Ten impenetrable particles of unequal masses

Point particles of masses 1, 6, 6, 3, 3, 2, 3, 3, 6 and 6 keep that order in a hard box of length 1. H = −Σ(1/mᵢ)∂ᵢ², and ψ vanishes at every contact, so this is a billiard in a 10-simplex. Bound its ground energy E, in units of π².

Bounds are rounded outwards (lower ones down, upper ones up). Percentages come from the printed bounds.

Equal masses m are free fermions with E = 385/m, and adding mass lowers E, so 385/6 ≤ E ≤ 385.

Let s₀, …, s₁₀ be the gaps. Their product φ is positive, and its local energy Hφ/φ, whose minimum is a lower bound (Barta), is 2/(s₀s₁) + 1/(3s₁s₂) + 1/(3s₂s₃) + 2/(3s₃s₄) + 2/(3s₄s₅) + 1/(s₅s₆) + 2/(3s₆s₇) + 2/(3s₇s₈) + 1/(3s₈s₉) + 1/(3s₉s₁₀). Apply AM–GM with the weights (8, 2, 3, 4, 3, 5, 3, 4, 2, 4)/38. The resulting monomial is least at s = (8, 10, 5, 7, 7, 8, 8, 7, 6, 6, 4)/76, so π²E ≥ 8×38³/(4⁴·5⁵·6¹²·7²¹·8³²·9⁶·10¹⁵·12¹²·18³·24⁴)^(1/38), or E ≥ 77.43.

Dropping the kinetic energy of every (k + 1)-th particle turns it into a wall that may stand anywhere. A block between walls costs e/length², and by Hölder the blocks together cost at least (Σ∛e)³. Unequal blocks are triangles and tetrahedra, certified by finite elements. Their e and all cube roots are rounded down.

k | frozen particles | blocks' masses and e | cost
1 | 1, 3, 5, 7, 9 | (6) 1/6; (3) 1/3; (2) 1/2; (3) 1/3; (6) 1/6 | (0.550 + 0.693 + 0.793 + 0.693 + 0.550)³ ≥ 35.25
1 | 2, 4, 6, 8, 10 | (1) 1; (6) 1/6; (3) 1/3; (3) 1/3; (6) 1/6 | (1 + 0.550 + 0.693 + 0.693 + 0.550)³ ≥ 42.36
2 | 1, 4, 7, 10 | (6, 6) 5/6; (3, 2) 2.062; (3, 6) 1.214 | (0.941 + 1.272 + 1.066)³ ≥ 35.25
2 | 2, 5, 8 | (1) 1; (6, 3) 1.214; (2, 3) 2.062; (6, 6) 5/6 | (1 + 1.066 + 1.272 + 0.941)³ ≥ 78.34
2 | 3, 6, 9 | (1, 6) 2.475; (3, 3) 5/3; (3, 3) 5/3; (6) 1/6 | (1.352 + 1.185 + 1.185 + 0.550)³ ≥ 77.96
3 | 1, 5, 9 | (6, 6, 3) 3.054; (2, 3, 3) 5.427; (6) 1/6 | (1.450 + 1.757 + 0.550)³ ≥ 53.03
3 | 2, 6, 10 | (1) 1; (6, 3, 3) 3.752; (3, 3, 6) 3.752 | (1 + 1.553 + 1.553)³ ≥ 69.22
3 | 3, 7 | (1, 6) 2.475; (3, 3, 2) 5.427; (3, 6, 6) 3.054 | (1.352 + 1.757 + 1.450)³ ≥ 94.75
3 | 4, 8 | (1, 6, 6) 5.220; (3, 2, 3) 5.325; (6, 6) 5/6 | (1.734 + 1.746 + 0.941)³ ≥ 86.40

Each particle moves in k of its k + 1 rows, so E ≥ 35.25 + 42.36 ≥ 77.61, E ≥ (35.25 + 78.34 + 77.96)/2 ≥ 95.77 and E ≥ (53.03 + 69.22 + 94.75 + 86.40)/3 ≥ 101.1. From above, try Πsᵃ, with a power a for each gap.

gap | adjacent Σ1/m | a | Σ(1/m)/(2a − 1) | mean s
s₀ | 1 | 7/4 | 2/5 | 4.5/42 = 0.107
s₁ | 1 + 1/6 = 7/6 | 7/4 | 7/15 | 4.5/42 = 0.107
s₂ | 1/6 + 1/6 = 1/3 | 5/4 | 2/9 | 3.5/42 = 0.083
s₃ | 1/6 + 1/3 = 1/2 | 5/4 | 1/3 | 3.5/42 = 0.083
s₄ | 1/3 + 1/3 = 2/3 | 3/2 | 1/3 | 4/42 = 0.095
s₅ | 1/3 + 1/2 = 5/6 | 3/2 | 5/12 | 4/42 = 0.095
s₆ | 1/2 + 1/3 = 5/6 | 3/2 | 5/12 | 4/42 = 0.095
s₇ | 1/3 + 1/3 = 2/3 | 3/2 | 1/3 | 4/42 = 0.095
s₈ | 1/3 + 1/6 = 1/2 | 5/4 | 1/3 | 3.5/42 = 0.083
s₉ | 1/6 + 1/6 = 1/3 | 5/4 | 2/9 | 3.5/42 = 0.083
s₁₀ | 1/6 | 1 | 1/6 | 3/42 = 0.071

With Σ(2a + 1) = 42 and the fourth column's sum, Dirichlet's integral gives π²E ≤ 41×40×(164/45)/4. A polynomial factor improves on it:

degree | terms | E ≤ | excess over 101.1 | time
0 | 1 | 151.4 | 50% | 9 ms
1 | 11 | 148.7 | 47% | 9 ms
2 | 66 | 137.2 | 36% | 20 ms
3 | 286 | 133.8 | 32% | 0.2 s

So 101.1 ≤ E ≤ 133.8, where the lower bound is that of k = 3. The last trial state has the mean gaps (0.106, 0.111, 0.076, 0.086, 0.096, 0.102, 0.102, 0.096, 0.086, 0.076, 0.062), which as rounded add up to 0.999.